Young-diagram inequalities for the SU(3) kagome strip

For each n ∈ ℤ, the sites aₙ, bₙ, cₙ, dₙ and fₙ have three states (colours), P swaps two sites, and

H = Σₙ [2 [P(aₙ, cₙ) + P(bₙ, cₙ) + P(cₙ, dₙ) + P(cₙ, fₙ) + P(aₙ, dₙ) + P(bₙ, fₙ)] + P(dₙ, aₙ₊₁) + P(fₙ, bₙ₊₁)].

Bound the ground-state energy per cell, e, in exact rationals.

Bounds and percentage ranges are rounded outwards (lower ends down, upper ends up), but values after ≈ are rounded to the nearest. The gap and percentages come from the printed bounds.

Averaged over n, let x = ⟨P(aₙ, cₙ) + P(bₙ, cₙ) + P(cₙ, dₙ) + P(cₙ, fₙ)⟩/4, y = ⟨P(aₙ, dₙ) + P(bₙ, fₙ)⟩/2 and z = ⟨P(dₙ, aₙ₊₁) + P(fₙ, bₙ₊₁)⟩/2, so that e = 8x + 4y + 2z. A block here is two groups of sites, with one coupling inside each and one between them. The sum P(A) of all swaps in a group equals Σ(column − row) over the boxes of its Young diagram, which has at most three rows and is written by row lengths. The swaps across are P(A; B) = P(A ∪ B) − P(A) − P(B), and α⊗β → γ gives the diagrams of A, B and A ∪ B. A block's lowest level, averaged over its images under the lattice's symmetries, is a linear inequality on the means, and a linear program combines these.

Single bonds give x ≥ −1, y ≥ −1 and z ≥ −1, so e ≥ −8 − 4 − 2 = −14. Such blocks of three gain nothing in x, y and z alone.

Blocks of four sites:
- P(a₁, b₁, d₁; c₁) is least for [21]⊗[1] → [211], at −2 − 0 = −2, so x ≥ −2/3 (the last optimum had −1).
- P(a₁, c₁, a₂; d₁) is least for [21]⊗[1] → [211], at −2 − 0 = −2, so x + y + z ≥ −2 (was −3).
Then e = 6x + 2(x + y + z) + 2y ≥ −4 − 4 − 2 = −10. An optimal point is x = −2/3, y = −1, z = −1/3.

Blocks of five sites:
- P(a₁, b₁, d₁, f₁; c₁) is least for [22]⊗[1] → [221], at −2 − 0 = −2, tied with [31]⊗[1] → [311], so x ≥ −1/2 (was −2/3).
Then e = 6x + 2(x + y + z) + 2y ≥ −3 − 4 − 2 = −9. An optimal point is x = −1/2, y = −1, z = −1/2. Such blocks of six gain nothing in x, y and z alone.

All two-group blocks of up to six among seven consecutive sites (ordered a₁, b₁, c₁, d₁, f₁, a₂, …), with 12 unknowns, stay at −9.

From above, take products of antisymmetrized blocks. A swap is −1 inside one, and between blocks its mean is the chance of equal colours. Periods of 1 and 2 cells were searched.
- Single sites, repeated every cell: give colour 1 to a₁, b₁, colour 2 to c₁ and colour 3 to d₁, f₁. Then x = 0, y = 0 and z = 0, so e ≤ 0.
- Pairs, repeated every two cells: antisymmetrize a₁d₁ in colours {1, 2}, b₁f₁ in colours {1, 2}, a₂d₂ in colours {1, 3} and b₂f₂ in colours {1, 3}; give colour 2 to c₂ and colour 3 to c₁. Then x = 0, y = −1 and z = 1/4, so e ≤ −7/2 = −3.5.
- Up to three sites, repeated every two cells: antisymmetrize a₁c₁d₁ in a singlet, b₁f₁ in colours {1, 2}, a₂c₂d₂ in a singlet and b₂f₂ in colours {1, 3}. Then x = (4×1/3 − 4×1)/8 = −1/3, y = −1 and z = (2×1/3 + 2×1/4)/4 = 7/24, so e ≤ −73/12 ≈ −6.0833.

Numerically, weighted clusters of 9 sites certify e ≥ −8.226 (0.2 s for the best cluster tried), and a matrix-product state of bond dimension 32 certifies e ≤ −7.674 (4 s). The gap between the rational bounds −9 and −73/12 is 2.92, about 24% of the best upper bound's depth below the infinite-temperature energy of 14/3. By the numerical bounds, the rational lower bound's own error is 26 to 46% of that gap.

The matrix-product state has x = −0.4923, y = −0.9641 and z = 0.0600 (uncertified). Its excess over −9, which includes its own error, is the sum of each inequality's slack times its multiplier:

inequality | slack | multiplier | product
x ≥ −1/2 | 0.0077 | 6 | 0.0462
x + y + z ≥ −2 | 0.6036 | 2 | 1.2072
y ≥ −1 | 0.0359 | 2 | 0.0718

These products, from the rounded means, add up to 1.3252.

With coupling J on the z bonds, e = 8x + 4y + 2Jz. The inequalities above give:

J | optimal x, y, z | e ≥
0 to 2 | −1/2, −1, −1/2 | −8 − J
2 to 8 | −1/2, −1/2, −1 | −6 − 2J